Random springs in a harmonic breathing kagome lattice: the zero-point energy

Atoms of mass 1 on the infinite breathing kagome lattice (up and down triangles share corners) have one displacement x each. A site has 2 up bonds and 2 down bonds. A bond costs ½K(x_i − x_j)², with K = 1 (up) and 3 (down). Independently, with probability 1/2, each down bond has its stiffness multiplied by 3.
Bound the quantum ground-state energy per atom, e, with ħ = 1.

Bounds and ranges, including those in percent, are rounded outwards (lower ends down, upper ends up). Gaps and other percentages come from the printed bounds.

Let ξ = 1 or 3 be the factor on a down bond's stiffness, so that ξ_k = ⟨ξᵏ⟩ = 2, 5, 14, 41. With D the force-constant matrix in mass-weighted coordinates, e = ½ tr √D per atom. This is 1.32547 to 1.32551 if every ξ = 1, and 2.02014 to 2.02018 if every ξ = 3. It is jointly concave in the ξ's and, as a trace norm, jointly convex in their square roots. By Jensen's inequality, the uniform crystal with ξ = 2 gives e ≤ 1.7145, and that with ξ = 1.866 ≤ ⟨√ξ⟩² gives e ≥ 1.6685. Raising one ξ lowers D^(−1/2), and with it the slope of e in any other, so e is also concave in the probability. Two pure domains thus give e ≥ 1/2 × 1.32547 + 1/2 × 2.02014 ≥ 1.6728.

At most μ₀ = 1 mode per atom can have ω > 0. The moments μ_k = tr Dᵏ per atom are sums over closed walks on the springs. Staying on one has the weight K(1/m_i + 1/m_j), and stepping to another at the same atom ±K/m. Using one down bond j times brings a factor ξ_j:
μ₁ = 2 + 6ξ₁ = 14
μ₂ = 6 + 24ξ₁ + 36ξ₂ + 18ξ₁² = 306
μ₃ = 18 + 108ξ₁ + 216ξ₂ + 108ξ₁² + 216ξ₃ + 324ξ₁ξ₂ − 54ξ₁³ = 7578
μ₄ = 54 + 432ξ₁ + 1152ξ₂ + 720ξ₁² + 1728ξ₃ + 2592ξ₁ξ₂ − 432ξ₁³ + 1296ξ₄ + 2592ξ₁ξ₃ + 1458ξ₂² − 972ξ₁²ξ₂ = 198936

Now 2e sums ω over the modes, and μ_k sums ω²ᵏ. By Hölder's inequality, e ≤ ½√(μ₀μ₁) ≤ 1.8709 and e ≥ ½√(μ₁³/μ₂) ≥ 1.4972. Polynomials that are nonnegative for ω ≥ 0 and have no odd power beyond ω, summed over the modes, do better:
(ω − 2)²(ω − 5)²(ω² + 14ω + 59) = ω⁶ − 68ω⁴ + 2211ω² − 6860ω + 5900 ≥ 0, so 13720e ≤ 5900μ₀ + 2211μ₁ − 68μ₂ + μ₃, or e ≤ 1.7219.
ω(ω − 3)²(ω − 5)²(79ω³ + 1264ω² + 7201ω + 15360) = 79ω⁸ − 5597ω⁶ + 145549ω⁴ − 2066175ω² + 3456000ω ≥ 0, so 6912000e ≥ 2066175μ₁ − 145549μ₂ + 5597μ₃ − 79μ₄, or e ≥ 1.6039.

Such polynomials with n double roots need the moments up to μ_2n, and the best roots are Gauss nodes. The moments are exact, from an expansion in the fluctuations of ξ with the listed number of terms.
n | μ_2n/μ_(2n−1) | terms | e ≥ | e ≤ | gap/upper bound | seconds from n − 1 to n
2 | 26.3 | 40 | 1.6116 | 1.7214 | 6.4% | 0.002
3 | 27.7 | 170 | 1.6519 | 1.6955 | 2.6% | 0.003
4 | 28.4 | 648 | 1.6760 | 1.6910 | 0.89% | 0.006
5 | 28.7 | 2430 | 1.6806 | 1.6898 | 0.54% | 0.01
6 | 29.0 | 8778 | 1.6818 | 1.6884 | 0.39% | 0.04
8 | 29.2 | 112355 | 1.68523 | 1.68753 | 0.14% | 0.6
10 | 29.3 | 1383972 | 1.68582 | 1.68721 | 0.082% | 9
In all, 1.68582 ≤ e ≤ 1.68721.

The random mixture lies 0.77% to 0.87% above two pure domains. At other probabilities, with n = 9:
probability | μ₁ | μ₂ | e ≥ | e ≤ | excess over domains
0.1 | 9.2 | 125.52 | 1.39829 | 1.40013 | 0.2% to 0.4%
0.25 | 11 | 190.5 | 1.50788 | 1.50981 | 0.5% to 0.8%
0.75 | 17 | 430.5 | 1.85614 | 1.85781 | 0.52% to 0.62%
0.9 | 18.8 | 509.52 | 1.95496 | 1.95637 | 0.21% to 0.30%